Anticommuting sets for a compass model on an infinite strip of fused hexagons

Each site has a spin ½ with Pauli matrices X, Y, Z, and a string is a product of these. H is the sum of h over all shifts of the site numbers by multiples of 4. Enclose the ground-state energy per cell, e₀, for
  (a) h = 2Z₁Z₂ + 4Y₁Y₃ + 4Y₂Y₄ + X₃X₅ + X₄X₆
  (b) h = 4Z₁Z₂ + 2X₁X₃ + 2X₂X₄ + 3Y₃Y₅ + 3Y₄Y₆

Bounds are rounded outwards (lower ones down, upper ones up). Percentages come from the rounded numbers as printed.

(a) Giving each term its own lowest eigenvalue, e₀ ≥ −12. After averaging the state over shifts, a string and its shifts have the same mean. These terms anticommute:
  Z₁Z₂ with Y₁Y₃, Y₂Y₄
  Y₁Y₃ with X₃X₅
  Y₂Y₄ with X₄X₆
  X₃X₅ with Z₅Z₆, Y₅Y₇
  X₄X₆ with Z₅Z₆, Y₆Y₈
A sum Σ aP of mutually anticommuting strings squares to Σ a², so it is at least −√(Σ a²). Splitting the terms into such groups,
  4Y₁Y₃ + X₃X₅ ≥ −√(16 + 1) = −√17
  X₄X₆ + 2Z₅Z₆ + 4Y₆Y₈ ≥ −√(1 + 4 + 16) = −√21
and e₀ ≥ −√17 − √21 ≥ −8.7057.

Putting a = ⟨P⟩ gives Σ⟨P⟩² ≤ 1 on any such set. These inequalities can be added with weights, even where the sets overlap. The weighted sets
  1 × {X₃X₅, Z₅Z₆, Y₅Y₇}
  1 × {X₄X₆, Z₅Z₆, Y₆Y₈}
add up to 2⟨Z₁Z₂⟩² + ⟨Y₁Y₃⟩² + ⟨Y₂Y₄⟩² + ⟨X₃X₅⟩² + ⟨X₄X₆⟩² ≤ 2. By Cauchy–Schwarz, with each squared coupling divided by its coefficient in that sum,
  ⟨h⟩² ≤ 2·(4/2 + 16 + 16 + 1 + 1) = 72,
so e₀ ≥ −6√2 ≥ −8.4853.

For an upper bound, start from the uniform mixture with Y₁Y₃ = Y₂Y₄ = −1, repeated every four sites. With c = cos θ and s = sin θ, U = exp(iθG/2) has U†PU = cP + i·sPG if P anticommutes with G. Apply U, with all its repeats, for
  G = Z₁X₂Y₄, c₁ = 40/41, s₁ = −9/41
Only products of the fixed strings have nonzero means in the starting state, so ⟨Z₁Z₂⟩ = s₁ = −9/41, ⟨Y₁Y₃⟩ = ⟨Y₂Y₄⟩ = −c₁ = −40/41, ⟨X₃X₅⟩ = ⟨X₄X₆⟩ = 0. This gives ⟨h⟩ = 2·(−9/41) + 4·(−40/41) + 4·(−40/41) = −338/41 ≤ −8.2439.

Hence −8.4853 ≤ e₀ ≤ −8.2439, a gap of 2.9% of the trial energy's depth below the spectrum's mean (at 0). A ring of 12 sites gives −8.388 (uncertified).

(b) Term by term, e₀ ≥ −14. These terms anticommute:
  Z₁Z₂ with X₁X₃, X₂X₄
  X₁X₃ with Y₃Y₅
  X₂X₄ with Y₄Y₆
  Y₃Y₅ with Z₅Z₆, X₅X₇
  Y₄Y₆ with Z₅Z₆, X₆X₈
Grouping the terms,
  2X₁X₃ + 3Y₃Y₅ ≥ −√(4 + 9) = −√13
  4Z₅Z₆ + 3Y₄Y₆ + 2X₆X₈ ≥ −√(16 + 9 + 4) = −√29
and e₀ ≥ −√13 − √29 ≥ −8.9908.

The weighted sets
  1 × {Y₃Y₅, Z₅Z₆, X₅X₇}
  1 × {Y₄Y₆, Z₅Z₆, X₆X₈}
add up to 2⟨Z₁Z₂⟩² + ⟨X₁X₃⟩² + ⟨X₂X₄⟩² + ⟨Y₃Y₅⟩² + ⟨Y₄Y₆⟩² ≤ 2. By Cauchy–Schwarz,
  ⟨h⟩² ≤ 2·(16/2 + 4 + 4 + 9 + 9) = 68,
so e₀ ≥ −2√17 ≥ −8.2463.

For an upper bound, take these blocks side by side (unnormalized, with Z = 1 on ↑), repeated every four sites:
  |↑↑↑⟩ − 3i|↑↑↓⟩ − 7|↑↓↑⟩ + 4i|↑↓↓⟩ + 4|↓↑↑⟩ − 7i|↓↑↓⟩ − 3|↓↓↑⟩ + i|↓↓↓⟩ on sites 3, 5 and 6, with ⟨X₃⟩ = 2/3, ⟨X₅⟩ = −38/75, ⟨X₆⟩ = 0, ⟨Y₆⟩ = −62/75, ⟨Y₃Y₅⟩ = −2/3, ⟨Z₅Z₆⟩ = −41/75
  |↑⟩ + i|↓⟩ on site 4, with ⟨X₄⟩ = 0, ⟨Y₄⟩ = 1
A term's mean is the product of its parts' means in the blocks. This gives ⟨h⟩ = 4·(−41/75) + 2·(−38/75)·(2/3) + 3·(−2/3) + 3·(−62/75) = −1652/225 ≤ −7.3422.

Hence −8.2463 ≤ e₀ ≤ −7.3422, a gap of 12% of the trial energy's depth below the spectrum's mean (at 0). A ring of 12 sites gives −8.012.